Branching on symmetry in a 2-RDM bound: 5 electrons in 5 orbitals of Sc(CO)₂

Sc(CO)₂, bent to 120°. It lies in the yz plane. Bond lengths in Å: Sc–C2, Sc–C4 2.02; C4–O5 1.15. We keep 5 electrons in 5 localized ROHF/def2-SVP orbitals of the quartet, and freeze the other 44. Filled in the mean field: 1 = π(C4–O5). Half filled: 2 = σ(C2–Sc–C4), 3 = dxy(Sc), 4 = s(Sc). Empty: 5 = π*(Sc–C4–O5).

H = Σ h_pq E_pq + ½ Σ (pq|rs)(E_pq E_rs − δ_qr E_ps), where E_pq = a_p†a_q + b_p†b_q, and a and b annihilate up and down electrons. Our bounds are for this finite model, defined by these rounded integrals, with h_pq = h_qp, (pq|rs) = (qp|rs) = (rs|pq) and all others zero. All energies are in millihartree.
h11 = −1854, h22 = −1164, h33 = −1232, h44 = −994, h55 = −1250, h12 = −25, h14 = −1, h15 = 27, h24 = −98, h25 = 130, h45 = −23
(11|11) = 638, (11|22) = 234, (11|33) = 208, (11|44) = 153, (11|55) = 414, (22|22) = 283, (22|33) = 290, (22|44) = 227, (22|55) = 286, (33|33) = 389, (33|44) = 274, (33|55) = 302, (44|44) = 276, (44|55) = 221, (55|55) = 427
(12|12) = 30, (13|13) = 2, (14|14) = 1, (15|15) = 92, (23|23) = 8, (24|24) = 19, (25|25) = 69, (34|34) = 5, (35|35) = 6, (45|45) = 14
(11|12) = 67, (11|14) = 11, (11|15) = −82, (11|24) = 24, (11|25) = −124, (11|45) = −20, (22|12) = −13, (22|14) = −4, (22|15) = 17, (22|24) = 32, (22|25) = 13, (22|45) = 18, (33|12) = −16, (33|14) = −4, (33|15) = 19, (33|24) = 30, (33|25) = 43, (33|45) = 36, (44|12) = −13, (44|14) = −3, (44|15) = 14, (44|24) = −2, (44|25) = 34, (44|45) = 24, (55|12) = −5, (55|14) = −3, (55|15) = 30, (55|24) = 34, (55|25) = −60, (55|45) = 5
(12|14) = 6, (12|15) = −50, (12|24) = −3, (12|25) = −8, (12|45) = −3, (13|23) = −1, (14|15) = −9, (14|24) = −1, (14|25) = −2, (14|45) = −1, (15|24) = 3, (23|35) = 4, (24|25) = 1, (24|45) = 7, (25|45) = 22

We want a narrow window on the energy E of the lowest quartet. Does symmetry help more than further positivity conditions? The variational 2-RDM (two-electron reduced density matrix) lower bound, or bootstrap, is a semidefinite program. Its unknowns are the one- and two-body moments (expectation values), and it minimizes ⟨H⟩ under conditions that the true state meets. The moments that it finds, the minimizer, need not be those of any state. They can be taken real, and averaged over spin rotations and the changes of orbitals' signs that leave H unchanged. For an open shell, averaging over rotations makes the program smaller but the bound weaker. We start with the sum rules ⟨N⟩ = 5, ⟨E_pq N⟩ = 5⟨E_pq⟩ and ⟨S²⟩ = 15/4, and with ⟨O†O⟩ ≥ 0 for every O that removes two electrons (the P condition), adds two (Q) or moves one (G). Our plan from the start is to branch on a symmetry. In the first step we compare that with some cheap conditions, and then we set a target for the gap. At each later step we try further conditions, going on to larger ones, up to a limit, if none gains much. We shortlist them by their results, and from that list keep the cheapest that meets the target, or else the cheapest that gains at least nine tenths as much as the best.

For orbital 1, say, α1 = a1†a1, β1 = b1†b1, α1′ = 1 − α1, S1 is its spin, and z1, s1 and d1 project on zero, single and double occupation. A configuration lists the number of electrons in each orbital. The upper bound comes from a trial state, here the lowest quartet eigenvector, at −4553.885. Its main configurations, with their weights rounded down, are 21110 98.9%, 01112 0.58%, 02111 0.24%, 20111 0.09%, 11111 0.07%, 12110 0.02%. Numbers are computed in floating point unless they are called proved. Proved bounds are rounded outwards. Unproved energies and gains can be off by 1 in their last digit, as we round them so that they add up. Working uses the printed numbers, an expectation value given without working uses the unrounded moments, and a 0 may be a small number rounded.

Step 1. P, Q and G give −4554.815, which leaves a gap of 0.930. We show a few of the moments, rounded, in units of 10⁻⁴. We mostly pick ones that differ a lot from the trial state's, or that a test below depends on.
moment | meaning | trial state | minimizer
s3 | dxy(Sc) singly occupied | 10000 | 9961
z1 | π(C4–O5) empty | 84 | 97
S1·S3 | spin correlation of π(C4–O5) and dxy(Sc) | 2 | 49
S1·S4 | spin correlation of π(C4–O5) and s(Sc) | 2 | 29
S3·S5 | spin correlation of dxy(Sc) and π*(Sc–C4–O5) | 8 | 33
E52 | an electron from σ(C2–Sc–C4) to π*(Sc–C4–O5) | 258 | 217
E51² | a pair from π(C4–O5) to π*(Sc–C4–O5) | −1523 | −1591
Against the trial state, the minimizer changes the terms of H that move no electrons by +2.71. Among the others, it saves most on moving an electron from σ(C2–Sc–C4) to π*(Sc–C4–O5) (−0.92), then a pair from π(C4–O5) to π*(Sc–C4–O5) (−0.62), then two electrons from π(C4–O5) to σ(C2–Sc–C4) and π*(Sc–C4–O5) (−0.61).

To find the numbered tests, we scan thousands of simple inequalities at the minimizer, and pick a few that it breaks, favouring short ones with a large estimated gain. For contrast, we sometimes add one that it meets.

(1) X = β1′ + β3 − α1′ takes integer values, so X(X − 1) ≥ 0.
⟨½X(X − 1)⟩ = ⟨α1′ − α1′β1′ − α1′β3 + β1′β3⟩ = 103 − 97 − 66 + 33 = −27, which is impossible. The trial state gives 3.8.

Erdahl's T1 condition is ⟨O†O + OO†⟩ ≥ 0 for any sum O of products of three annihilators. The three-body terms cancel. T2 is like T1, but for products of a creator followed by two annihilators. Braces limit O to some orbitals. Three sets in braces give the orbitals for each of O's three factors. Doublet or quartet limits O to that spin. We can ask that a few orbitals have a positive reduced density matrix, with only the electron numbers and spins that the other orbitals can complete. Its higher moments are new unknowns, shared with any other condition on those orbitals.
A condition's cost is its number of Lagrange multipliers: one for an equation or inequality, and r(r + 1)/2 for each spin block with r rows, which makes 1000 for P, Q and G. Its least eigenvalue is that of its matrix at the current minimizer, in the moments' units, with a row for each distinct product of operators. Its gain is the rise in the bound when we add it and solve again. A density matrix has a row for each allowed state. Higher moments are chosen to make the least eigenvalue as large as possible, even where kept conditions share them.
To search for good orbitals for a type of condition, we estimate the gains of many choices, solve with up to three of the most promising, and list the best. Other candidates may just take the orbitals of a numbered test. In all we solve with 10 conditions, and list 5.
condition | cost | least eigenvalue | gain
density matrix of {1,3} | 13 | −49 | 0.047
(1) for every choice of orbitals | 20 | – | 0.108
T1 on {1,2,5} | 37 | −28 | 0.377
quartet T2 on {1,4,5}†{1,5}{2,5} | 45 | −20 | 0.257
density matrix of {1,2,5} | 49 | −23 | 0.681

Now consider symmetry. Every term of H changes the number of electrons in {3} by an even amount, so an eigenstate can be taken to have a definite parity there, which is that of the number of singly occupied orbitals.
{3} is odd in the trial state, which requires −1 + s3 = 0. The minimizer has ⟨−1 + s3⟩ = −10000 + 9961 = −39, which shows that it mixes in the other parity.

We can add the density matrix of such a set with both parities, or branch: solve once with only its even states and once with only its odd ones, and take the lower of the two bounds.
orbitals | both parities | even | odd | gain
{3} | −4554.815 | −4367.539 | −4554.646 | 0.169
As planned, we branch on {3}, which gains less than the best of the conditions above, even though we put a low cap on their cost. Adding all of T1 instead would gain 0.892 at a cost of 875. The even branch is already above the trial state, so only the odd one needs more work, and its gap is 0.761. We set a target of 0.15. From now on, a density matrix keeps only the states that can occur in that branch.

Step 2. The unit is now 10⁻⁵.
moment | meaning | trial state | minimizer
d5 | π*(Sc–C4–O5) doubly occupied | 588 | 871
S1·S3 | spin correlation of π(C4–O5) and dxy(Sc) | 21 | 480
S1·S4 | spin correlation of π(C4–O5) and s(Sc) | 22 | 176
S3·S5 | spin correlation of dxy(Sc) and π*(Sc–C4–O5) | 81 | 361
E52 | an electron from σ(C2–Sc–C4) to π*(Sc–C4–O5) | 2583 | 2276

The negative eigenvalues of the whole T1 matrix, over spin orbitals, add up to −5637 in those units, with most weight on products of the orbitals 135 (17%), 225 (13%), 125 (12%) and 144 (10%). Those of T2 add up to −17736, led by 5†15 (9%), 1†13 (7%), 5†35 (6%) and 3†15 (5%).

(2) While π(C4–O5) holds one electron, the other orbitals have spin 1 or 2, to make 3/2 in all. Then S1·S = ½(S² + S1² − (S − S1)²) is 5/4 or −¾. So S1·S ≤ (5/4) s1.
⟨S1·S⟩ = ⟨¾ s1 + S1·S2 + S1·S3 + S1·S4 + S1·S5⟩ = ¾(127) + 58 + 480 + 176 + (−31) ≈ 778
⟨(5/4) s1 − S1·S⟩ = (5/4)(127) − 778 ≈ −619, which is impossible. The trial state gives 24.8.

(3) The spin of dxy(Sc) can couple to π*(Sc–C4–O5) only while that holds one electron, and S3·S5 is −¾ in a singlet and ¼ in a triplet. So S3·S5 ≤ ¼ s5.
⟨¼ s5 − S3·S5⟩ = ¼(129) − 361 ≈ −329, which is impossible. The trial state gives 24.8.

(4) Let T = S1 + S2 + S5, the spin of π(C4–O5), σ(C2–Sc–C4) and π*(Sc–C4–O5), and X = s2 − s1 − s5. If just 2 is singly occupied, X = 1 and a spin is left over, so T² ≥ ¾. Otherwise X ≤ 0. So T² ≥ ¾X.
⟨T² − ¾X⟩ = ⟨(3/2) s1 + (3/2) s5 + 2 S1·S2 + 2 S1·S5 + 2 S2·S5⟩ = (3/2)(127) + (3/2)(129) + 2(58) + 2(−31) + 2(−161) = 116, so it holds. The trial state gives 693.

(5) X = β1′ + β3 + α5 − α1′ − β5 takes integer values, so X(X − 1) ≥ 0.
⟨½X(X − 1)⟩ = ⟨α1′ + β5 − α1′β1′ − α1′β3 + β1′β3 − α1′α5 + β1′α5 + α1′β5 − β1′β5 + β3α5 − β3β5 − α5β5⟩ = 1002 + 935 − 938 − 661 + 341 − 852 + 831 + 831 − 852 + 347 − 588 − 871 = −475, which is impossible. The trial state gives 151. Mixing in 475/626 ≈ 76% of the trial state would repair it, so alone it can close at most that much of the gap.

We solve with 17 conditions, and list 11.
condition | cost | least eigenvalue | gain
(5) alone | 1 | – | 0.058
(4) alone | 1 | – | 0.000
density matrix of {3,5} | 4 | −329 | 0.021
(2) for every choice of orbitals | 5 | – | 0.282
quartet T1 on {1,2,4,5} | 10 | −71 | 0.036
(3) for every choice of orbitals | 20 | – | 0.301
(5) for every choice of orbitals | 30 | – | 0.121
T1 on {1,2,5} | 37 | −324 | 0.387
quartet T2 on {1,4,5}†{1,5}{2,5} | 45 | −205 | 0.259
density matrix of {1,2,5} | 49 | −220 | 0.592
density matrix of {1,2,4,5} | 121 | −263 | 0.752
We keep the density matrix of {1,2,4,5}, and the gap falls to 0.009.

T2′ extends T2 by letting each of its two squares add its own single annihilators, on any of the same orbitals, to O.
That meets the target. Without branching, the same addition and the density matrix of {3} with both parities would leave 0.009. For comparison, the odd branch would leave 0.021 with all of T1 at a cost of 875, or 0.000 with all of T2′ at a cost of 10455.

For the member of the multiplet with Sz = S, which S₊ annihilates, instead of the average over rotations, P, Q and G alone would cost 2795 and leave an energy gap of 0.000.

For the conditions that we kept, the Lagrange multipliers write H as a constant plus terms with nonnegative expectation values (a sum-of-squares certificate, too long to print). Rounding them and the trial state, checking in exact arithmetic and rounding the result outwards proves that the even branch is at least −4367.539, and that −4553.894 ≤ E ≤ −4553.884.
Evaluating the certificate in the trial state shows where the remaining gap is, rounded so as to add up: 0.003 in P, 0.001 in Q and 0.005 in G. The other conditions have under 0.001 each.